Two-electron density-matrix bounds for triplet YF at 3.9 Å, (10e, 10o)

The bond is stretched from 1.96 to 3.9 Å. H is the Coulomb Hamiltonian of 10 electrons in the 10 natural orbitals of a ³A₂ CASSCF/def2-SVP (core potential on Y) solution, with 5 inner orbitals (3 a₁, 1 b₁, 1 b₂) kept full. This finite model is defined by its integrals in double precision, and its lower bounds say nothing about the continuum.

Orbitals (C2v labels; outer means beyond the valence shells):
1 (a₁): F 2sσ
2 (b₁), 3 (b₂): F 2pπ
4 (a₁): F 2pσ
5 (a₁): Y 5sσ
6 (a₂): Y 4dδ
7 (a₁): outer F pσ
8 (b₁), 9 (b₂): outer F pπ
10 (a₁): outer F sσ

The determinant Φ with occupations |2222110000⟩ and unpaired spins up lies at −137.0710 hartree. E is H's lowest triplet eigenvalue, in millihartree (mEh) from there, and −E will be called the correlation energy. How closely does each positivity condition bound E, and what does it forbid?

Energy bounds are rounded outwards (lower ones down, upper ones up). The gaps and percentages that follow come from the printed numbers, and are rounded down where marked ≥.

⟨H⟩ is linear in the one- and two-electron density matrices (the moments), so its minimum under conditions that every state obeys is a lower bound, here certified in interval arithmetic. The minimizing moments are called the optimum. With annihilators a, occupations n = a†a and their total N, ⟨B†B⟩ ≥ 0 for any linear combination B of monomials aa (D), a†a† (Q) or a†a (G). For aaa (T1) or a†aa (T2), the three-electron terms cancel in ⟨B†B + BB†⟩ ≥ 0. T2′ is ⟨B†B + CC†⟩ ≥ 0, where C is of type a†aa and B adds single annihilators to it. The moments are averaged over the triplet (Ψ's below, too), and obey the sum rules ⟨S²⟩ = 2 and ⟨X(N − 10)⟩ = 0 for X = 1 or a†a. So the 10 electrons form 14 singlet and 31 triplet pairs, as do the 10 holes. The 755 distinct moments fill blocks of these sizes.
operators | A₁ | A₂ | B₁ | B₂
D, Q, spin 0 | 22 | 9 | 12 | 12
D, Q, spin 1 | 12 | 9 | 12 | 12
G, spin 0 | 34 | 18 | 24 | 24
G, spin 1 | 34 | 18 | 24 | 24
T1, spin 1/2 | 93 | 73 | 82 | 82
T1, spin 3/2 | 24 | 32 | 32 | 32
T2, spin 1/2 | 284 | 220 | 248 | 248
T2, spin 3/2 | 117 | 105 | 114 | 114

H couples Φ by V = 273 mEh to a function with occupations |2121111100⟩ that lies Δ = 2776 above it, so those two alone reach about Δ/2 − √(V² + Δ²/4) = −27. Full CI (7,476 ³A₂ functions) gives a state Ψ with the leading weights |2222110000⟩ 0.963, |2121111100⟩ 0.0051, |2211111010⟩ 0.0051, |2220112000⟩ 0.0049, |2112110110⟩ 0.0041, |1221111001⟩ 0.0026 and occupations 1.990, 1.981, 1.981, 1.973, 1.001, 1.000, 0.026, 0.019, 0.019, 0.011. Ψ proves E ≤ −137.061 and is numerically exact, so a lower bound's gap to that is its own slack. Among cheaper upper bounds, CISD (247 functions) gives −130.3, CISDT (1,337 functions) gives −131.0 and CISDTQ (3,713 functions) gives −136.84, with excitations counted by orbital occupations.

In the ladder, Pauli caps each spin orbital at one electron. An eigenvalue is the least value of a condition's mean square over B with coefficients of norm 1, and the last column has those below −10⁻⁵ of the next two conditions, at each optimum.
conditions | E ≥ | gap | gap over −E | seconds | eigenvalues
D | −9938 | 9800.939 | 7151% | 0.2 | Q −4.0, G −20
D+Pauli | −8137 | 7999.939 | 5837% | 0.2 | Q −1.0, G −6.1
DQ | −1950 | 1812.939 | 1323% | 0.3 | G −2.4, T1 −0.50
DG | −229.6 | 92.539 | 68% | 0.5 | Q −0.19, T1 −0.19
DQG | −163.3 | 26.239 | 19% | 0.6 | T1 −0.032, T2 −0.0092
DQG+T1 | −144.61 | 7.549 | 5.5% | 1.8 | T2 −0.0035, T2′ −0.0039
DQG+T2 | −146.06 | 8.999 | 6.6% | 10 | T1 −0.014, T2′ −0.0021
DQG+T1+T2 | −139.61 | 2.549 | 1.9% | 13 | T2′ −0.00099
DQG+T1+T2′ | −138.030 | 0.969 | 0.71% | 14 | –

D alone lets orbital 6 [Y 4dδ] hold 5.00 electrons, and Pauli closes 18% of the D gap.

The D+Pauli optimum violates Q, for example on orbital 6 [Y 4dδ]. For B = a†₆↑a†₆↓, B†B = (1−n₆↑)(1−n₆↓) = 1 − n₆↑ − n₆↓ + n₆↑n₆↓ has the rounded mean 0.000 in Ψ, but −1.000 in that optimum. In all, Q closes 77% of the D+Pauli gap. Imposing this inequality alone gives E ≥ −7607, or 8.6% of the gain from Q.

The DQ optimum violates G, for example on orbital 10 [outer F sσ]. For B = a†₁₀↑a₁₀↓, B†B = (1−n₁₀↑)n₁₀↓ = n₁₀↓ − n₁₀↑n₁₀↓ has the mean 0.004 in Ψ, but −0.339 in that optimum. In all, G closes 99% of the DQ gap. Imposing this inequality alone gives E ≥ −1925, or 1.4% of the gain from G.

The DG optimum violates Q, for example on orbital 5 [Y 5sσ]. For B = a†₅↑a†₅↓, B†B = (1−n₅↑)(1−n₅↓) = 1 − n₅↑ − n₅↓ + n₅↑n₅↓ has the rounded mean 0.000 in Ψ, but −0.103 in that optimum. In all, Q closes 72% of the DG gap. Imposing this inequality alone gives E ≥ −229.0, or 0.9% of the gain from Q.

The DQG optimum violates T1, for example on orbitals 5 [Y 5sσ] and 6 [Y 4dδ]. For B = a₆↓a₆↑a₅↑ (braces are anticommutators), {B†, B} = n₅↑n₆↑n₆↓ + (1−n₅↑)(1−n₆↑)(1−n₆↓) = 1 − n₅↑ − n₆↑ − n₆↓ + n₅↑n₆↑ + n₅↑n₆↓ + n₆↑n₆↓ has the rounded mean 0.000 in Ψ, but −0.028 in that optimum. In all, T1 closes 71% of the DQG gap. Imposing this inequality alone gives E ≥ −161.1, or 12% of the gain from T1. All of T1 on these 2 orbitals gives E ≥ −161.1, or 12% of that gain.

The DQG optimum violates T2, for example on orbitals 4 [F 2pσ], 6 [Y 4dδ] and 7 [outer F pσ]. Take B₁ = a†₆↓a₇↑a₄↓ and B₂ = a†₆↑a₇↑a₄↑.
rounded mean of | Ψ | DQG
{B₁†, B₁} = n₄↓(1−n₆↓)n₇↑ + (1−n₄↓)n₆↓(1−n₇↑) = n₆↓ − n₄↓n₆↓ + n₄↓n₇↑ − n₆↓n₇↑ | 0.007 | 0.009
{B₂†, B₂} = n₄↑(1−n₆↑)n₇↑ + (1−n₄↑)n₆↑(1−n₇↑) | 0.001 | 0.003
{B₁†, B₂} = −[n₇↑ + (1−n₇↑)]a†₄↓a†₆↑a₆↓a₄↑ = −a†₄↓a†₆↑a₆↓a₄↑ | 0.000 | −0.011
In the last column the cross term's size exceeds the Cauchy–Schwarz limit √(0.009×0.003) = 0.005. For B = B₁ + B₂, ⟨B†B + BB†⟩ = 0.009 + 0.003 − 2×0.011 = −0.010, against 0.008 in Ψ. In all, T2 closes 66% of the DQG gap. Imposing this 2×2 block alone gains next to nothing. All of T2 on these 3 orbitals gains next to nothing.

The DQG+T1 optimum violates T2, for example on orbitals 2 [F 2pπ] and 6 [Y 4dδ]. For B = a†₂↓a₆↓a₆↑, {B†, B} = (1−n₂↓)n₆↑n₆↓ + n₂↓(1−n₆↑)(1−n₆↓) = n₂↓ − n₂↓n₆↑ − n₂↓n₆↓ + n₆↑n₆↓ has the rounded mean 0.0000 in Ψ, but −0.0002 in that optimum. In all, T2 closes 66% of the DQG+T1 gap. Imposing this inequality alone gains next to nothing. All of T2 on these 2 orbitals gains next to nothing.

T2′ closes 62% of the DQG+T1+T2 gap. Its eigenvalue −0.00099 at that optimum belongs to B = 0.90 a₇↑ + 0.15 a₅↑ + 0.11 n₅↓a₅↑ + 0.11 n₆↓a₅↑ + …

The optima's moments, here and above, are uncertified. In this selection, n with no arrow counts both spins, and S is an orbital's spin.
rounded mean of | Ψ | DQG+T1+T2′ | DQG+T1 | DQG | DQ
n₁ | 1.990 | 1.989 | 1.988 | 1.984 | 1.557
n₂, n₃ | 1.981 | 1.977 | 1.972 | 1.920 | 1.559
n₄ | 1.973 | 1.969 | 1.961 | 1.869 | 1.543
n₅ | 1.001 | 1.007 | 1.018 | 1.275 | 1.014
n₆ | 1.000 | 1.005 | 1.008 | 0.933 | 1.000
n₇ | 0.026 | 0.026 | 0.028 | 0.034 | 0.443
n₈, n₉ | 0.019 | 0.019 | 0.020 | 0.024 | 0.441
n₁₀ | 0.011 | 0.011 | 0.013 | 0.017 | 0.443
a†₇↑a†₇↓a₄↓a₄↑ | −0.071 | −0.071 | −0.075 | −0.085 | −0.152
a†₈↑a†₈↓a₂↓a₂↑ | −0.052 | −0.052 | −0.058 | −0.065 | 0.046
a†₁₀↑a†₁₀↓a₁↓a₁↑ | −0.025 | −0.025 | −0.020 | −0.012 | 0.277
S₅·S₆ | 0.249 | 0.246 | 0.242 | 0.161 | 0.003
S₄·S₇ | −0.009 | −0.008 | −0.008 | −0.006 | −0.159

So −138.030 ≤ E ≤ −137.061. CISD provably holds at least 130.3/163.3 ≥ 79.7% of the correlation energy by DQG, and 130.3/138.030 ≥ 94.3% by DQG+T1+T2′.